Free energy of the lattice gas with at most three particles to a bond on the kagome lattice

The infinite kagome lattice has sites A, B and C in each cell (x,y). The bonds are A–B, A–B(−1,0), A–C, A–C(0,−1), B–C, B–C(1,−1) and their translates, where a bare letter means cell 0. Each site holds n = 0 to 3 particles, and cᵢⱼ is 1 if nᵢ + nⱼ > 3 and otherwise 0. The Boltzmann weight has a factor (1 − cᵢⱼ) for each bond and (3/2)^nᵢ for each site. Z sums these weights on a box of N sites with free boundaries. Bound p = lim (ln Z)/N, which is −βf per site.

Bounds are rounded outwards (lower ones down, upper ones up). Gaps and percentages come from the printed numbers.

Give the states 0, 1, 2, 3 independent probabilities (2/5, 3/5, 0, 0) on A and B; (4/19, 6/19, 9/19, 0) on C, which breaks no exclusion. By Gibbs–Bogoliubov, p is at least any state's entropy plus its mean log weight, here 0.7973 + (78/95) ln(3/2), so p ≥ 1.1302.

Order the sites by y, then x, then letter, and write the weight as a product of one factor W per site, which depends on that site and on a few earlier ones, its shield. Summing over the last site turns its W into a number R(shield), and so on backwards, so each site multiplies Z by between min R and max R. Moving a positive factor from some sites in one W to their translates in another leaves p unchanged, and can make R more even. Each site is numbered 0, and its shield 1, 2, … is the first k of its list.
A: B(−1,0), C(0,−1), C(1,−1), C(−1,0), C(2,−1)
B: A, C(1,−1), C(2,−1), C(−1,0), C(3,−1)
C: B, A, C(−1,0), C(2,−1), C(−2,0)
States that break an exclusion within the shield cannot occur, and are left out.

With nothing moved, only the sites that interact with site 0 matter.
A: With the exclusion already obeyed on 1–2, W = (1 − c₀₁)(1 − c₀₂) · (3/2)^n₀, so R(00) = 1 + 3/2 + 9/4 + 27/8 = 65/8, R(01) = R(10) = R(11) = 1 + 3/2 + 9/4 = 19/4, R(03) = R(30) = 1, and otherwise R = 5/2.
B: W = (1 − c₀₁)(1 − c₀₂) · (3/2)^n₀, so R(00) = 1 + 3/2 + 9/4 + 27/8 = 65/8, R(01) = R(10) = R(11) = 1 + 3/2 + 9/4 = 19/4, R(02) = R(12) = R(20) = R(21) = R(22) = 1 + 3/2 = 5/2, and otherwise R = 1.
C: With the exclusion already obeyed on 1–2, W = (1 − c₀₁)(1 − c₀₂) · (3/2)^n₀, so R(00) = 1 + 3/2 + 9/4 + 27/8 = 65/8, R(01) = R(10) = R(11) = 1 + 3/2 + 9/4 = 19/4, R(03) = R(30) = 1, and otherwise R = 5/2.
Hence 1 × 1 × 1 ≤ e^(3p) ≤ 65/8 × 65/8 × 65/8, and 0.000 ≤ p ≤ 2.095.

At k = 2, move factors from 1 of A to 0 of B; 2 of A to 0 of C; 1 of B to 0 of A; 2 of B to 0 of C; 2 of C to 0 of A and 1 of C to 0 of B.
A: With the exclusion already obeyed on 1–2, W = (1 − c₀₁)(1 − c₀₂) · (3/2)^n₀ · (15/13)^(−n₀² + n₁² + n₂²) · (13/14)^(n₀²), so R(00) = 1 + 1.207 + 0.944 + 0.478 = 3.629, R(01) = R(10) = 1.154 + 1.393 + 1.089 = 3.636, R(02) = R(20) = 1.7725 + 2.1397 ≈ 3.912, R(03) = R(30) = 3.625, R(11) = 1.3314 + 1.6071 + 1.2565 = 4.195, R(12) = R(21) = 2.045 + 2.469 = 4.514.
B: W = (1 − c₀₁)(1 − c₀₂) · (3/2)^n₀ · (13/15)^(2n₀²) · (14/13)^(n₁² + n₂²), so R(00) = 3.100, R(01) = R(10) = 3.061, R(02) = R(20) = 2.860, R(03) = R(30) = 1.948, R(11) = 3.297, R(12) = R(21) = 3.081, R(13) = R(31) = 2.098, R(22) = 1.809 + 2.038 = 3.847, R(23) = R(32) = 2.621, R(33) = 3.796.
C: With the exclusion already obeyed on 1–2, W = (1 − c₀₁)(1 − c₀₂) · (3/2)^n₀ · (13/15)^(n₀² − n₁² − n₂²) · (13/14)^(n₀²), so R(00) = 1 + 1.207 + 0.944 + 0.478 = 3.629, R(01) = R(10) = 1.154 + 1.393 + 1.089 = 3.636, R(02) = R(20) = 1.7725 + 2.1397 ≈ 3.912, R(03) = R(30) = 3.625, R(11) = 1.3314 + 1.6071 + 1.2565 = 4.195, R(12) = R(21) = 2.045 + 2.469 = 4.514.
Hence, rounding outwards, 3.625 × 1.948 × 3.625 ≤ e^(3p) ≤ 4.515 × 3.848 × 4.515, and 1.080 ≤ p ≤ 1.455.

Next, arbitrary moved factors are optimized for each side separately, the lower one by a local search. The upper bound is then the Markov entropy decomposition, which replaces the entropy per site by that of a site given its shield. Gaps are relative to Δ ≈ 1.29, the midpoint of the best bounds.
k | shield states | p ≥ | p ≤ | gap/Δ | time
2 | 36 | 1.282 | 1.317 | 2.7% | 0.1 s
3 | 144 | 1.2896 | 1.2938 | 0.33% | 0.2 s
4 | 536 | 1.2902 | 1.2928 | 0.20% | 0.8 s
5 | 2,144 | 1.29060 | 1.29147 | 0.067% | 3 s

Adding C(1,−1) for A, C(2,−1) for B and C(−1,0) for C at k = 3 divides the gap by 8.3, while adding C(−1,0) for A, C(−1,0) for B and C(2,−1) for C at k = 4 removes 38% of it. The Bethe approximation, 1.3039, lies 0.96% of Δ above the best upper bound. At k = 4, the upper bound is 2.095 with nothing moved, 1.3335 with one-site factors, 1.2932 with pairs and 1.2928 with triples, as with all factors.

The local distribution that attains the k = 5 upper bound has, uncertified, ⟨nᵢ⟩ = 0.866, against 0.821 in the product state. With the weight (3/2)^(nᵢ) changed to w^(nᵢ), w = 10/7 gives p ≤ 1.24960 and w = 63/40 gives p ≤ 1.33405. As p is convex in ln w, with slope ⟨nᵢ⟩, chords to p ≥ 1.29060 prove 0.840 ≤ ⟨nᵢ⟩ ≤ 0.891, averaged over sites. For the entropy s = p − ⟨nᵢ⟩ ln(3/2) that means 0.929 ≤ s ≤ 0.951, out of ln 4 = 1.386.